Heisenberg triangular-lattice fragment of six spins with a uniform cavity mode

With Pauli matrices X, Y, Z, and no cut-off on the quanta, whose energy is the unit,
H = h + a†a + gV(a + a†), g = 0.2,
h = X₁ + X₂ + X₃ + X₄ + X₅ + X₆ + 0.25(X₁X₂ + Y₁Y₂ + Z₁Z₂ + X₂X₃ + Y₂Y₃ + Z₂Z₃ + X₂X₆ + Y₂Y₆ + Z₂Z₆ + X₃X₄ + Y₃Y₄ + Z₃Z₄ + X₃X₅ + Y₃Y₅ + Z₃Z₅ + X₃X₆ + Y₃Y₆ + Z₃Z₆ + X₄X₅ + Y₄Y₅ + Z₄Z₅),
V = Z₁ + Z₂ + Z₃ + Z₄ + Z₅ + Z₆.
Enclose the lowest energy E.

Bounds are rounded outwards (lower ones down, upper ones up). Gaps come from the printed numbers.

h has the lowest level −4.8035. With |A|² = A†A, dropping |a + gV|² leaves h − 0.04V² ≥ −4.974, where
V² = 6 + 2(Z₁Z₂ + Z₁Z₃ + Z₁Z₄ + Z₁Z₅ + Z₁Z₆ + Z₂Z₃ + Z₂Z₄ + Z₂Z₅ + Z₂Z₆ + Z₃Z₄ + Z₃Z₅ + Z₃Z₆ + Z₄Z₅ + Z₄Z₆ + Z₅Z₆).
The bound ignores the commutators
C = [h, V] = −2i(Y₁ + Y₂ + Y₃ + Y₄ + Y₅ + Y₆),
D = [V, C] = −4(X₁ + X₂ + X₃ + X₄ + X₅ + X₆),
C†C = 24 + 8(Y₁Y₂ + Y₁Y₃ + Y₁Y₄ + Y₁Y₅ + Y₁Y₆ + Y₂Y₃ + Y₂Y₄ + Y₂Y₅ + Y₂Y₆ + Y₃Y₄ + Y₃Y₅ + Y₃Y₆ + Y₄Y₅ + Y₄Y₆ + Y₅Y₆).

Eigenstates have ⟨[H, Va]⟩ = ⟨(C − V)a − gV²⟩ = 0. Adding cg times this and its adjoint turns the square into |a + g(1 − c)V − gcC|², and leaves h − g²[(1 + c²)V² − c(1 − c)D + c²C†C]. Its lowest level, a lower bound on E for any c, is at least −4.910 at c = 0.15, −4.902 at 0.2, −4.901 at 0.25, −4.908 at 0.3 and −4.942 at 0.4 (near the best of eleven values tried, 30 ms in all). For c = 0.25 the operator is
h − 0.0425V² + 0.0075D − 0.0025C†C = −0.315 + 0.97(X₁ + X₂ + X₃ + X₄ + X₅ + X₆) + 0.25(X₁X₂ + X₂X₃ + X₂X₆ + X₃X₄ + X₃X₅ + X₃X₆ + X₄X₅) + 0.23(Y₁Y₂ + Y₂Y₃ + Y₂Y₆ + Y₃Y₄ + Y₃Y₅ + Y₃Y₆ + Y₄Y₅) + 0.165(Z₁Z₂ + Z₂Z₃ + Z₂Z₆ + Z₃Z₄ + Z₃Z₅ + Z₃Z₆ + Z₄Z₅) − 0.02(Y₁Y₃ + Y₁Y₄ + Y₁Y₅ + Y₁Y₆ + Y₂Y₄ + Y₂Y₅ + Y₄Y₆ + Y₅Y₆) − 0.085(Z₁Z₃ + Z₁Z₄ + Z₁Z₅ + Z₁Z₆ + Z₂Z₄ + Z₂Z₅ + Z₄Z₆ + Z₅Z₆).

The adiabatic bound works with the coordinate q = (a + a†)/2 instead. The zero-point energy of an oscillator of frequency κ gives a†a ≥ (1 − κ²)q² − (1 − κ)/2, and what is left can be minimized at each q. The lowest level of h + 0.4qV is concave in q, so it lies above its chords, and its slope is at most 2.4 in size. At q = 0, ±0.2, …, ±1.4 it is at least −4.804, −4.817, −4.855, −4.918, −5.004, −5.112, −5.241, −5.389. With κ = 0.65 the worst piece is −4.804 − 0.065q + 0.5775q² − 0.175, at q ≈ 0.056, so E ≥ −4.981. A finer and wider grid gives −4.894 at κ = 0.82, and a coherent state at q = 0 gives E ≤ −4.803.

Ritz gives −4.8569 with 1 quantum, −4.86149 with 2 and −4.8619145 with 4. From below, E ≥ x if every 64×64 pivot Fₙ = h + n − x − (n + 1)g²VFₙ₊₁⁻¹V is positive, where a completed square shows Fₙ ≥ n/2 for large n. With that and Ritz at 17 quanta, E is in [−4.8619165, −4.8619164] (80 ms). Relative to the shift from h's level (≈ 0.0584) the gaps are 192% (square), 67% (commutator) and 55% (adiabatic).

uncertified means | h | V² | D | C†C
lowest level at c = 0 | −4.79 | 4.54 | 15.95 | 14.01
at c = 0.25 | −4.80 | 4.47 | 15.97 | 14.27
Ritz state, with ⟨a†a⟩ ≈ 0.025 | −4.76 | 4.32 | 15.82 | 15.78

As g varies, with the lower bounds on the left:
g | square | commutator (c) | adiabatic (κ) | E | coherent state
0.05 | −4.814 | −4.810 (0.2) | −4.809 (0.99) | [−4.807, −4.806] | −4.803
0.1 | −4.845 | −4.827 (0.2) | −4.826 (0.96) | [−4.818, −4.817] | −4.803
0.15 | −4.897 | −4.857 (0.25) | −4.854 (0.9) | [−4.836, −4.835] | −4.803
0.2 | −4.974 | −4.901 (0.25) | −4.894 (0.82) | [−4.862, −4.861] | −4.803
0.3 | −5.223 | −5.052 (0.25) | −5.055 (0.5) | [−4.956, −4.955] | −4.803
0.4 | −6.097 | −5.873 (0.15) | −6.059 (0.05) | [−5.641, −5.640] | −5.570